Four electrons in a quartic double well, in one dimension

Four electrons (ħ = m = 1) move in the continuum on the whole line, in the potential v(x) = 0.02x⁴ − 0.16x² + 0.2x. They have the softened Coulomb repulsion w(r) = 1/√(r² + 1). E is the lowest singlet, and E′ the lowest triplet.

Bounds, including those on v, orbital energies and Onsager's cost, are rounded outwards (lower ones down, upper ones up); a tiny safety margin can shift even round values. Gaps and the percentage recovered come from the printed numbers.

Cutting the line at ±6 with Neumann conditions can only lower E, and v ≥ 18.959 outside. With one, two, three or four electrons out there, their repulsion dropped and the rest bounded as below, the energy is at least 1.059 + 18.959 = 20.018, 0.062 + 2 × 18.959 = 37.980, −0.319 + 3 × 18.959 = 56.558 or 4 × 18.959 = 75.836. So a lower bound for |x| < 6 holds on the whole line, up to 20.018.

Inside the cuts, orbitals 1 to 5 have energies of at least −0.319, 0.227, 0.620, 1.196, 1.851. Dropping w gives E ≥ −2 × 0.319 + 2 × 0.227 = −0.184.

Onsager: w is positive definite, so the four electrons with countercharges 0.9, 1.1, 0.9 and 0.9 at −2.75, −1.75, 0.5 and 2 have energy ≥ 0, self-terms included. In place of their repulsion, v gains 0.9w(|x + 2.75|) + 1.1w(|x + 1.75|) + 0.9w(|x − 0.5|) + 0.9w(|x − 2|), at a cost of ½(4 + 0.9² + 1.1² + 0.9² + 0.9²)w(0) + 0.99w(1) + 0.81w(1.5) + 0.99w(2.25) + 0.81w(3.25) + 0.99w(3.75) + 0.81w(4.75) ≤ 6.032. The new levels inside the cuts give E ≥ 2 × 1.855 + 2 × 2.203 − 6.032 = 2.084, recovering 80% of w's effect (about 2.85).

A preliminary trial state gives E ≤ 2.67. Bazley's inequality w ≥ P[P(w + c)⁻¹P]⁻¹P − c holds for any projection P and shift c > 0. If P keeps the orbital products with energy under the cutoff 2.67 + 6c, all others stay at or above 2.67, and a finite matrix gives the bound. Projected singly, the pairs in the orbitals (1,1,2,2), even or odd under exchange, would trade means for harmonic means:
pair | number | ⟨w⟩ | 1/⟨1/(w + 0.2)⟩ − 0.2
(1,1) even | 1 | 0.747 | 0.694
(1,2) odd | 3 | 0.472 − 0.072 ≈ 0.400 | 0.365
(1,2) even | 1 | 0.472 + 0.072 ≈ 0.544 | 0.458
(2,2) even | 1 | 0.601 | 0.506
First order is about −0.184 + 0.747 + 3 × 0.400 + 0.544 + 0.601 ≈ 2.908. The cutoff 3.87 keeps 51 singlets and gives 2.662. The best trial state's main configurations in the first eight orbitals have these uncertified weights.
orbitals | energy | in that matrix's lowest state | in the best trial state
(1,1,2,2) | −2 × 0.319 + 2 × 0.227 = −0.184 | 0.7371 | 0.7363
(1,1,2,3) | −2 × 0.319 + 0.227 + 0.620 = 0.209 | 0.1780 | 0.1781
(1,1,2,4) | −2 × 0.319 + 0.227 + 1.196 = 0.785 | 0.0385 | 0.0386
(1,2,2,3) | −0.319 + 2 × 0.227 + 0.620 = 0.755 | 0.0322 | 0.0316
(1,2,2,4) | −0.319 + 2 × 0.227 + 1.196 = 1.331 | 0.0025 | 0.0026
(1,2,3,3) | −0.319 + 0.227 + 2 × 0.620 = 1.148 | 0.0025 | 0.0025
(1,1,2,5) | −2 × 0.319 + 0.227 + 1.851 = 1.440 | 0.0014 | 0.0015
all others | – | 0.0078 | 0.0088

Rayleigh–Ritz with walls at ±6 gives upper bounds, and gaps are relative to w's effect, 2.85.
c | cutoff | Neumann states | lower | upper | gap | time
0.2 | 3.87 | 51 | 2.6623 | 2.6694 | 0.25% | 40 ms
0.5 | 5.67 | 124 | 2.6668 | 2.6686 | 0.063% | 60 ms
1 | 8.67 | 342 | 2.66796 | 2.66829 | 0.012% | 0.11 s
2 | 14.67 | 1294 | 2.668204 | 2.668236 | 0.0011% | 0.93 s
At the fixed cutoff 8.67, c = 0.05 gives 2.66744, c = 0.5 gives 2.66781, c = 1 gives 2.66796 and c = 1.1 gives only the omitted states' 8.67 − 6 × 1.1 = 2.07. Altogether 2.668204 ≤ E ≤ 2.668236.

The same method encloses the other states.
state | bound without w (inside the cuts) | main orbitals and weight | lower | upper | minus E
lowest triplet | 0.209 | (1,1,2,3), 86% | 2.98261 | 2.98273 | [0.314374, 0.314526]
lowest quintet | 1.724 | (1,2,3,4), 95% | 4.114918 | 4.114931 | [1.446682, 1.446727]
The ratio of the quintet's excitation energy to the triplet's lies in [4.5995, 4.6020].

Other repulsions give:
w | E | E′ − E
0.1/√(r² + 1) | [0.12407, 0.12409] | [0.37708, 0.37712]
0.25/√(r² + 1) | [0.57154, 0.57158] | [0.35833, 0.35841]
0.5/√(r² + 1) | [1.29265, 1.29271] | [0.33743, 0.33756]
1.5/√(r² + 1) | [3.98202, 3.98229] | [0.29722, 0.29782]